Weighted clusters for the spin-1/2 Heisenberg model on a bond-depleted square lattice, J = (0.5, 0.2, 1, 0.3)

Spins 1/2 sit on an infinite square lattice with 2/9 of its bonds removed. Its 2D cell has nine sites (A, B1 to B4, C1 to C4), and C4(0,1) is C4 shifted by (0,1) cells. Each cell's 14 bonds form four symmetry classes:
class 1, J₁ = 0.5: B1–B2, B1–B4, B2–B3, B3–B4 (making squares)
class 2, J₂ = 0.2: C1–C4, C2–C3 (making dimers)
class 3, J₃ = 1: B1–C4(0,1), B2–C3, B3–C1, B4–C2(−1,0) (making dimers)
class 4, J₄ = 0.3: A–C1, A–C2, A–C3(0,−1), A–C4(1,0) (making four-arm stars)
H = Σ J Sᵢ·Sⱼ counts each bond once, with ħ = 1. Bound the ground-state energy per site, e.

Bounds are rounded outwards (lower ones down, upper ones up). Unless stated otherwise, gaps and percentages come from the printed numbers.

Let c₁, c₂, c₃, c₄ be the means of ⟨S·S⟩ over each class. Then e = (2/9)c₁ + (2/45)c₂ + (4/9)c₃ + (2/15)c₄. Adding angular momenta shows c₃ ≥ −3/4 on a bond, c₁ + c₃ ≥ −1 on a two-arm star (B1, B2, C4(0,1)), c₃ + c₄ ≥ −1 on a two-arm star (C1, A, B3) and c₂ + c₃ ≥ −1 on a two-arm star (C1, B3, C4). Multiplying by 2/45, 2/9, 2/15 and 2/45 and summing gives e ≥ −0.4334.

Any state bounds e from above. These repeat a unit along the given cell vectors, perhaps with commuting or disjoint gates on top, so that interval arithmetic can evaluate them on the infinite lattice.
optimized unit | repeated by | e ≤
18 unentangled spins | (1,1) (1,−1) | −0.2111
18 spins with 28 commuting gates exp(−iθSᶻSᶻ), one a bond, in local axes | (1,1) (1,−1) | −0.3452
one 10-site and one 8-site cluster | (1,1) (1,−1) | −0.3525
one 10-site and one 8-site cluster joined by two 4-site gates | (1,1) (1,−1) | −0.3570

For Anderson's cluster bound, spread one cell's total couplings, 2 for c₁, 0.4 for c₂, 4 for c₃ and 1.2 for c₄, over the matching terms in a cluster, to make an operator W. Averaged over its symmetry copies, ⟨W⟩ = 9e in the ground state, so e ≥ λ/9 for its lowest eigenvalue λ. The weights can be tuned, and other terms added with weights that cancel over equivalent places, since neither changes that average. These are five of 46 clusters tried with tuned weights, each the best trade-off of bound and simplicity in its size range, except V, picked as a weaker contrast:
I, B1 with its three neighbours and three further sites: B1, B2, B4, C4(0,1), A(−1,1), C1(0,1), C2(−1,0)
II, B1 with its three neighbours and five further sites: B1, B2, B4, C4(0,1), B3, A(−1,1), C1(0,1), C2(−1,0), C3
III, B1 with its three neighbours and seven further sites: B1, B2, B4, C4(0,1), B3, A(−1,1), C1(0,1), C2(−1,0), C3, C3(−1,0), C1
IV, B1 with its three neighbours and nine further sites: B1, B2, B4, C4(0,1), B3, A(−1,1), C1(0,1), C2(−1,0), C3, C3(−1,0), A(0,1), A(−1,0), C1
V, a hexagon with its seven neighbours: A, C1, B3, B2, C3, C2, B4, B1, B4(1,0), C4, C4(1,0), A(0,1), C3(0,−1)

The table has certified lower bounds on e, with the number of free weights in brackets. The gap is from a row's best bound to the best trial state's energy, relative to that energy's magnitude, 0.3570.
cluster | sites | bonds by class | equal weights | tuned weights | added pair terms | added four-site terms | gap | seconds
I | 7 | 2+1+2+1 | −0.4100 | −0.3785 (2) | −0.3755 (4) | none free | 5.2% | <0.1
II | 9 | 4+1+3+1 | −0.3878 | −0.3692 (5) | −0.3668 (14) | −0.3666 (63) | 2.7% | 0.6
III | 11 | 4+2+4+2 | −0.4039 | −0.3684 (8) | −0.3661 (30) | not run | 2.5% | 0.9
IV | 13 | 4+2+4+5 | −0.3920 | −0.3657 (11) | −0.3637 (49) | not run | 1.9% | 7
V | 13 | 4+2+3+5 | −0.4164 | −0.3714 (10) | −0.3652 (37) | not run | 2.3% | 6
On IV, tuned weights close 75% of the gap from −0.3920 and added pair terms 5.7%.

Number the sites of IV from 1 to 13. Each row's terms share its weight evenly.
for | terms | equal weight | mean in a ground state of that W | tuned weight
c₁ | 1–2 | 0.5 | −0.132 | 0.58
c₁ | 1–3 | 0.5 | −0.136 | 0.73
c₁ | 2–5 | 0.5 | −0.117 | 0.28
c₁ | 3–5 | 0.5 | −0.119 | 0.41
c₂ | 4–7 | 0.2 | −0.108 | 0.2
c₂ | 8–10 | 0.2 | −0.110 | 0.2
c₃ | 1–4 | 1 | −0.689 | 1.58
c₃ | 2–9 | 1 | −0.703 | 0.74
c₃ | 3–8 | 1 | −0.689 | 1.41
c₃ | 5–13 | 1 | −0.717 | 0.27
c₄ | 4–6 | 0.24 | −0.121 | 0.53
c₄ | 6–10 | 0.24 | −0.719 | −0.01
c₄ | 7–11 | 0.24 | −0.722 | −0.02
c₄ | 8–12 | 0.24 | −0.127 | 0.47
c₄ | 9–11 | 0.24 | −0.119 | 0.23
Equal weights let c₄ be −0.722 on 7–11 but −0.119 on the equivalent 9–11. Tuning gives these two terms the weights −0.020 and 0.23, and both means become −0.272 in a mixture of the tuned W's lowest states. For total Sᶻ = 1/2, 3/2, 5/2, 7/2, 9/2, W's lowest levels are −3.2907, −3.2795, −3.2283, −2.9262, −2.0153, and no other sector goes below the least of them. With these rounded weights, interval Cholesky factorization proves W ≥ −3.2907, so e ≥ −0.3657.

That optimum still tells apart operators that the lattice makes equivalent. Added terms equalize the sets (a), (b) and (c) in turn, each the best of up to four tried, using seven of the 38 further free weights.
set | added terms | mean just before its turn | weight
(a) | S·S on 4–11 | 0.133 | −0.09
(a) | S·S on 6–7 | 0.226 | 0.05
(a) | S·S on 6–8 | 0.146 | −0.06
(a) | S·S on 10–12 | 0.231 | 0.08
(a) | S·S on 12–13 | 0.167 | 0.02
(b) | S·S on 2–12 | 0.118 | 0
(b) | S·S on 3–11 | 0.111 | −0.09
(b) | S·S on 5–6 | 0.152 | 0.09
(c) | S·S on 7–13 | −0.164 | −0.03
(c) | S·S on 9–10 | −0.089 | 0.03
The 15 earlier weights are now 0.51, 0.77, 0.24, 0.48, 0.17, 0.23, 1.44, 0.64, 1.73, 0.19, 0.43, 0.01, 0, 0.56, 0.2. With this rounding, W ≥ −3.2758, so e ≥ −0.3640, a gain of 0.0017. With unrounded weights, the three steps bring 83%, 9% and 7% of the gain (99% in all, owing to rounding). The table's −0.3637 comes from a separate certificate, with all 49 free weights tuned to seven decimals.

The best lower bound is the table's entry for IV with added pair terms, whose certificate isn't printed. So −0.3637 ≤ e ≤ −0.3570, which is 0.1459 to 0.1526 below the unentangled state's −0.2111. Quantum Monte Carlo on 900 sites at temperature 1/40 gives an uncertified −0.3593 ± 0.0001, 66% of the way from the lower bound to the upper.
uncertified mean | optimum of cluster IV | best trial state | difference × coefficient in e
c₁ | −0.1706 | −0.1414 | 0.0065
c₂ | −0.1160 | −0.0278 | 0.0039
c₃ | −0.6443 | −0.6790 | −0.0154
c₄ | −0.2569 | −0.1699 | 0.0116
The last column adds up to 0.0066, which differs from cluster IV's gap of 0.0067 owing to rounding.

Retuning cluster IV, without added terms, at other values of J₄ gives these bounds, beside its uncertified means:
J₄ | e ≥ | c₁ | c₂ | c₃ | c₄
−0.3 | −0.3601 | −0.14 | −0.18 | −0.68 | 0.14
−0.1 | −0.3496 | −0.12 | −0.11 | −0.71 | 0.09
0.1 | −0.3492 | −0.13 | −0.10 | −0.70 | −0.09
0.5 | −0.3953 | −0.23 | −0.17 | −0.57 | −0.38
0.7 | −0.4317 | −0.25 | −0.17 | −0.53 | −0.43
1.1 | −0.5123 | −0.27 | −0.17 | −0.49 | −0.47
Used as a trial state at another J₄, the original ground state has energy e + ((4/9)c₄)(J₄ − 0.3), which can't be below that row's bound. Since e ≤ −0.3570, J₄ = 0.7 gives c₄ ≥ (−0.4317 + 0.3570)/(8/45) ≥ −0.421 and J₄ = 0.1 gives c₄ ≤ (−0.3492 + 0.3570)/(−4/45) ≤ −0.087.